Random pinning in a harmonic square bilayer: the zero-point energy

Atoms of mass 1 on the infinite square bilayer (one layer directly above the other) have one displacement x each. A site has 4 in-plane bonds and 1 interlayer bond. A bond costs ½K(x_i − x_j)², with K = 2 (in-plane) and 1 (interlayer), and each site has a tether 4x². Independently, with probability 1/4, each tether is removed.
Bound the quantum ground-state energy per atom, e, with ħ = 1.

Bounds and ranges, including those in percent, are rounded outwards (lower ends down, upper ends up). Gaps and other percentages come from the printed bounds.

Let ξ = 1 or 0 be the factor on a tether's stiffness, so that ξ_k = ⟨ξᵏ⟩ = 3/4 for every k ≥ 1. With D the force-constant matrix in mass-weighted coordinates, e = ½ tr √D per atom. This is 2.045675 to 2.045676 if every ξ = 1, and 1.449803 to 1.449830 if every ξ = 0. It is jointly concave in the ξ's and, as a trace norm, jointly convex in their square roots. By Jensen's inequality, the uniform crystal with ξ = 3/4 gives e ≤ 1.918, and that with ξ = 9/16 = ⟨√ξ⟩² gives e ≥ 1.813. Raising one ξ lowers D^(−1/2), and with it the slope of e in any other, so e is also concave in the probability. Two pure domains thus give e ≥ 3/4 × 2.045675 + 1/4 × 1.449803 ≥ 1.896.

At most μ₀ = 1 mode per atom can have ω > 0. The moments μ_k = tr Dᵏ per atom are sums over closed walks on the atoms. Staying has the weight (9 + 8ξ)/m, and stepping along a bond −K/m. Using one tether j times brings a factor ξ_j:
μ₁ = 9 + 8ξ₁ = 15
μ₂ = 98 + 144ξ₁ + 64ξ₂ = 254
μ₃ = 1188 + 2352ξ₁ + 1728ξ₂ + 512ξ₃ = 4632
μ₄ = 15496 + 38016ξ₁ + 35456ξ₂ + 2176ξ₁² + 18432ξ₃ + 4096ξ₄ = 88720

Now 2e sums ω over the modes, and μ_k sums ω²ᵏ. By Hölder's inequality, e ≤ ½√(μ₀μ₁) ≤ 1.9365 and e ≥ ½√(μ₁³/μ₂) ≥ 1.8225. Polynomials that are nonnegative for ω ≥ 0 and have no odd power beyond ω, summed over the modes, do better:
(ω − 3)²(ω − 4)²(ω² + 14ω + 61) = ω⁶ − 62ω⁴ + 2245ω² − 8232ω + 8784 ≥ 0, so 16464e ≤ 8784μ₀ + 2245μ₁ − 62μ₂ + μ₃, or e ≤ 1.9038.
ω(ω − 4)⁴(ω³ + 16ω² + 92.8ω + 204.8) = ω⁸ − 67.2ω⁶ + 1792ω⁴ − 28672ω² + 52428.8ω ≥ 0, so 104857.6e ≥ 28672μ₁ − 1792μ₂ + 67.2μ₃ − μ₄, or e ≥ 1.8831.

Such polynomials with n double roots need the moments up to μ_2n, and the best roots are Gauss nodes. The moments are exact, from an expansion in the fluctuations of ξ with the listed number of terms.
n | μ_2n/μ_(2n−1) | terms | e ≥ | e ≤ | gap/upper bound | seconds from n − 1 to n
2 | 19.2 | 29 | 1.8880 | 1.9019 | 0.73% | 0.002
3 | 20.4 | 103 | 1.89766 | 1.89977 | 0.11% | 0.003
4 | 21.3 | 348 | 1.89913 | 1.89956 | 0.023% | 0.004
5 | 21.9 | 1144 | 1.899429 | 1.899521 | 0.0048% | 0.008
6 | 22.4 | 3686 | 1.899495 | 1.899515 | 0.0011% | 0.02
7 | 22.8 | 11704 | 1.899509 | 1.899514 | 0.00026% | 0.07
In all, 1.899509 ≤ e ≤ 1.899514.

The random mixture lies 0.147% to 0.148% above two pure domains. At other probabilities, with n = 11:
probability | μ₁ | μ₂ | e ≥ | e ≤ | excess over domains
0.1 | 16.2 | 285.2 | 1.987367 | 1.987368 | 0.064% to 0.065%
0.5 | 13 | 202 | 1.751900 | 1.751902 | 0.237% to 0.239%
0.75 | 11 | 150 | 1.602409 | 1.602419 | 0.226% to 0.229%
0.9 | 9.8 | 118.8 | 1.511381 | 1.511448 | 0.130% to 0.137%